Sturmian bounds for H₈⁷⁺ as a bicapped trigonal antiprism

Nuclei 1–3 (charge 1) are at height z = 0.75, 0.9 from the z axis, at azimuths 0°, 120° and 240°; nuclei 4–6 (charge 1) are at height z = −0.75, 0.9 from the z axis, at azimuths 60°, 180° and 300°; nucleus 7 (charge 1) is at (0,0,1.95); nucleus 8 (charge 1) is at (0,0,−1.95). They are held fixed. An electron in ℝ³, at distances r₁, …, r₈ from them, has H = −½Δ − 1/r₁ − … − 1/r₈ in atomic units. We enclose its ground energy E.

Bounds are rounded outwards (lower ones down, upper ones up), and the ratios Mv/v up for E's lower bound and down for its upper one. Gaps and percentages of −E come from the printed bounds.

The point group D₃d makes the sites within {1–6} and {7,8} equivalent. The table gives the distances Rᵢⱼ, the potential of the other charges Zⱼ, and ⟨H⟩ (rounded up) in each nucleus's own 1s orbital. Distances, overlaps and matrices are shown rounded, but used unrounded.
site | to 1 | to 2 | to 3 | to 4 | to 5 | to 6 | to 7 | to 8 | Σ Zⱼ/Rᵢⱼ | 1s energy
1 | 0 | 1.56 | 1.56 | 1.75 | 2.34 | 1.75 | 1.5 | 2.85 | 3.87 | −4.03
7 | 1.5 | 1.5 | 1.5 | 2.85 | 2.85 | 2.85 | 0 | 3.9 | 3.31 | −3.54
Site 1 gives E ≤ −4.03, and merging all 8 units of charge gives E ≥ −32.

In the inner product of −½Δ + k²/2, k/rᵢ = Σₙ Pᵢₙ/n, where Pᵢₙ projects on the n² Sturmians of shell n about site i (hydrogen orbitals, all with exponent k). So H ≥ −k²/2 exactly when K = Σ ZᵢPᵢₙ/n is at most k (Birman–Schwinger). Past shell N, replacing 1/n by 1/(N+1) raises K and gives a lower bound on E, while replacing it by 0 gives an upper bound. As Σₙ Pᵢₙ = 1, either leaves a finite matrix.

For N = 1, K ≤ 4 + ½Σ ZᵢPᵢ₁, and that sum's nonzero eigenvalues are those of Mᵢⱼ = S(Rᵢⱼ)Zⱼ, with the overlap S(R) = (1+kR)e^(−kR). For a positive v, the top one lies between the least and greatest (Mv)ᵢ/vᵢ (Collatz–Wielandt). At k = 4.6, S(1.5) = 0.0080, S(1.56) = 0.0063, S(1.75) = 0.0029 and the rest are under 0.0005. With v = 1 the greatest ratio is 1.027. So K ≤ 4 + 1.027/2 ≤ 4.6, and E ≥ −10.58.
For the upper bound, K ≥ Σ ZᵢPᵢ₁. At k = 1.9, S(1.5) = 0.223, S(1.56) = 0.205, S(1.75) = 0.156, S(2.34) = 0.064, S(2.85) = 0.029 and S(3.9) = 0.0051. Here are M, with its columns summed over equivalent sites, and a v:
M | 1–6 | 7,8 | v | Mv/v
1 | 1.785 | 0.251 | 2 | 1.910
7 | 0.754 | 1.005 | 1 | 2.513
So K reaches 1.910 ≥ 1.9, and E ≤ −1.805.

More shells, with k tuned, give these bounds in interval arithmetic. Only functions invariant under D₃d are needed, as the ground state is positive.
N | functions | tail 8/(N+1) | lower | upper | gap/(−E) | time
1 | 2 | 4 | −10.2 | −1.8 | 168% | 10 ms
2 | 7 | 8/3 | −6.04 | −3.11 | 59% | 10 ms
3 | 16 | 2 | −5.21 | −4.13 | 22% | 10 ms
4 | 31 | 8/5 | −5.06 | −4.70 | 7.2% | 10 ms
6 | 83 | 8/7 | −5.007 | −4.959 | 0.96% | 20 ms
8 | 174 | 8/9 | −4.999 | −4.983 | 0.32% | 50 ms
12 | 514 | 8/13 | −4.9953 | −4.9909 | 0.088% | 0.2 s
16 | 1137 | 8/17 | −4.9944 | −4.9924 | 0.040% | 2.1 s
19 | 1841 | 2/5 | −4.9942 | −4.9929 | 0.026% | 7.5 s
From N = 12 to 19 the gap falls like N^−2.7. The upper bound passes site 1's −4.03 by N = 3. An uncertified Ritz calculation in 380 Gaussians gives −4.9936.

A cut only misprices the weight beyond it. Here, uncertified, are the N = 19 trial state's weights ⟨Pᵢₙ⟩ in percent, the Gaussians' ⟨1/rᵢ⟩ = −∂E/∂Zᵢ, and the same derivative of the N = 2 lower bound.
site | n=1 | 2 | 3 | 4 | 5 | 6 | n>6 | ⟨1/rᵢ⟩ | at N=2
1 | 11.7 | 26.9 | 34.4 | 20.1 | 4.6 | 1.0 | 1.3 | 0.797 | 1.26
7 | 2.7 | 10.7 | 24.5 | 28.8 | 18.7 | 8.9 | 5.7 | 0.546 | 1.14
So ⟨−½Δ⟩ ≈ −4.994 + 6×0.797 + 2×0.546 ≈ 0.88. Cutting only some sites from 12 shells to 2 drops the lower bound from −4.996 to −5.478 for {1–6} (9.7% of −E) and −5.304 for {7,8} (6.2%).

Changing the charge of {7,8}, at N = 12:
charge | E
0.25 | [−4.1974, −4.1941]
0.5 | [−4.4595, −4.4560]
0.75 | [−4.7251, −4.7213]
1 | [−4.9953, −4.9909]
1.25 | [−5.2720, −5.2667]
1.5 | [−5.5590, −5.5516]
E is concave in it, with slope −2⟨1/r₇⟩. So the chords from 1 to 0.75 and 1.25 prove 0.53 ≤ ⟨1/r₇⟩ ≤ 0.563.